Four estimates tested against bounds for the spin-1/2 XXZ model on a graph of five sites and five bonds

The bonds ⟨ij⟩ are 1–2, 2–3, 2–4, 2–5, 4–5. H = Σ J [Δ SᵢᶻSⱼᶻ − SᵢˣSⱼˣ − SᵢʸSⱼʸ], in the sector whose total Sᶻ is N below its maximum. On which side of the lowest eigenvalue E₀ do the usual estimates from three moments of a state φ fall?
  (a) N = 2; J = 4; Δ = 2; φ is built from a configuration of lowest energy
  (b) N = 2; J = 4; Δ = 0; φ is built from a configuration of lowest energy
  (c) N = 2; J = 4; Δ = 1; φ is built from a configuration of lowest energy

Bounds are rounded outwards (lower ones down, upper ones up), while estimates and Ritz values are rounded to the nearest. Percentages come from the rounded numbers as printed.

(a) No off-diagonal element is positive, so by Perron–Frobenius some ground state is nonnegative and has every symmetry. Up to the site permutations (1 3) and (4 5), the amplitudes (with their weights) are ψ₁ on ↓↓↑↑↑ (2), ψ₂ on ↓↑↓↑↑ (1), ψ₃ on ↓↑↑↓↑ (4), ψ₄ on ↑↓↑↓↑ (2), ψ₅ on ↑↑↑↓↓ (1). The weight w counts the configurations that share an amplitude. H is symmetric for the squared norm Σ wψ², and ⟨H⟩ = Σ wψ(Hψ)/Σ wψ². On the amplitudes, H acts as
  (Hψ)₁ = −2ψ₁ − 2ψ₂ − 4ψ₃
  (Hψ)₂ = −4ψ₁ + 2ψ₂
  (Hψ)₃ = −2ψ₁ − 4ψ₃ − 2ψ₄
  (Hψ)₄ = −4ψ₃ − 8ψ₄ − 2ψ₅
  (Hψ)₅ = −4ψ₄ + 2ψ₅

φ = (0, 0, 0, 1, 0) has Hφ = (0, 0, −2, −8, −4) and H²φ = (8, 0, 24, 80, 24). Its means of H, H² and H³ are −16/2, 160/2, −1568/2, so its energy is η = −8, with variance σ² = 16 and third central moment κ = 112. In the span of φ and Hφ, the Ritz values are η + y ± √(y² + σ²) with y = κ/(2σ²), here −9/2 ± √(49/4 + 16) ≈ −9.815, 0.815, and φ's squared overlap with the lower state is p = [1 + y/√(y² + σ²)]/2 ≈ 0.829.

For any positive ψ, the lowest level is a weighted average of the entry-by-entry ratios Hψ/ψ, as the overlap of ψ with that nonnegative ground state shows. So the least ratio is a lower bound (Barta), while ⟨H⟩ is an upper bound. ψ = (9, 3, 17, 44, 15) gives Hψ = (−92, −30, −174, −450, −146), with ratios of about −10.22, −10, −10.24, −10.23, −9.73. The least gives E₀ ≥ −174/17 ≥ −10.2353, and ⟨H⟩ = (−1656 − 90 − 11832 − 39600 − 2190)/(162 + 9 + 1156 + 3872 + 225) = −2307/226 ≤ −10.2079.

Hence −10.2353 ≤ E₀ ≤ −10.2079, a gap of 0.65% of the trial energy's depth below the best unsymmetrized configuration (at −6). Numerically (uncertified) E₀ ≈ −10.2088, so the lower bound has 97% of the slack.

Set against that enclosure, the estimates from φ (with the Ritz values and p unrounded) are
  Weinstein, η − σ: −12.000, below E₀
  Temple, η − σ²/(β − η) with the upper Ritz value for β: −9.815, above E₀
  Davidson, which multiplies the lower Ritz value's gain on η by 2 − p: −10.125, above E₀
  connected moments, η − σ⁴/κ: −10.286, below E₀
Temple's formula has returned the lower Ritz value, an upper bound: it needs a β that is at most the second level.

(b) Now
  (Hψ)₁ = −2ψ₂ − 4ψ₃
  (Hψ)₂ = −4ψ₁
  (Hψ)₃ = −2ψ₁ − 2ψ₃ − 2ψ₄
  (Hψ)₄ = −4ψ₃ − 2ψ₄ − 2ψ₅
  (Hψ)₅ = −4ψ₄

φ = (1, 0, 0, 0, 0) has Hφ = (0, −4, −2, 0, 0) and H²φ = (16, 0, 4, 8, 0). Its means of H, H² and H³ are 0/2, 32/2, −32/2, so η = 0, with σ² = 16 and κ = −16. The Ritz values are −1/2 ± √(1/4 + 16) ≈ −4.531, 3.531, and p ≈ 0.438.

ψ = (17, 11, 21, 28, 18) gives Hψ = (−106, −68, −132, −176, −112), with ratios of about −6.24, −6.18, −6.29, −6.29, −6.22. The least gives E₀ ≥ −44/7 ≥ −6.2858, and ⟨H⟩ = (−3604 − 748 − 11088 − 9856 − 2016)/(578 + 121 + 1764 + 1568 + 324) ≤ −6.2714.

Hence −6.2858 ≤ E₀ ≤ −6.2714, a gap of 0.23% of the trial energy's depth below the best unsymmetrized configuration (at 0). Numerically E₀ ≈ −6.2716, so the lower bound has 99% of the slack.

Set against that enclosure, the estimates from φ (with the Ritz values and p unrounded) are
  Weinstein: −4.000, above E₀
  Temple: −4.531, above E₀
  Davidson: −7.078, below E₀
  connected moments: 16.000, above E₀
Weinstein's interval η ± σ always holds some level, but here not the lowest.

(c) Now
  (Hψ)₁ = −ψ₁ − 2ψ₂ − 4ψ₃
  (Hψ)₂ = −4ψ₁ + ψ₂
  (Hψ)₃ = −2ψ₁ − 3ψ₃ − 2ψ₄
  (Hψ)₄ = −4ψ₃ − 5ψ₄ − 2ψ₅
  (Hψ)₅ = −4ψ₄ + ψ₅

φ = (0, 0, 0, 1, 0) has Hφ = (0, 0, −2, −5, −4) and H²φ = (8, 0, 16, 41, 16). Its means of H, H² and H³ are −10/2, 82/2, −602/2, so η = −5, with σ² = 16 and κ = 64. The Ritz values are −3 ± √(4 + 16) ≈ −7.472, 1.472, and p ≈ 0.724.

ψ = (19, 9, 29, 54, 24) gives Hψ = (−153, −67, −233, −434, −192), with ratios of about −8.05, −7.44, −8.03, −8.04, −8. The least gives E₀ ≥ −153/19 ≥ −8.0527, and ⟨H⟩ = (−5814 − 603 − 27028 − 46872 − 4608)/(722 + 81 + 3364 + 5832 + 576) = −3397/423 ≤ −8.0307.

Hence −8.0527 ≤ E₀ ≤ −8.0307, a gap of 0.44% of the trial energy's depth below the best unsymmetrized configuration (at −3). Numerically E₀ ≈ −8.0311, so the lower bound has 98% of the slack.

Set against that enclosure, the estimates from φ (with the Ritz values and p unrounded) are
  Weinstein: −9.000, below E₀
  Temple: −7.472, above E₀
  Davidson: −8.155, below E₀
  connected moments: −9.000, below E₀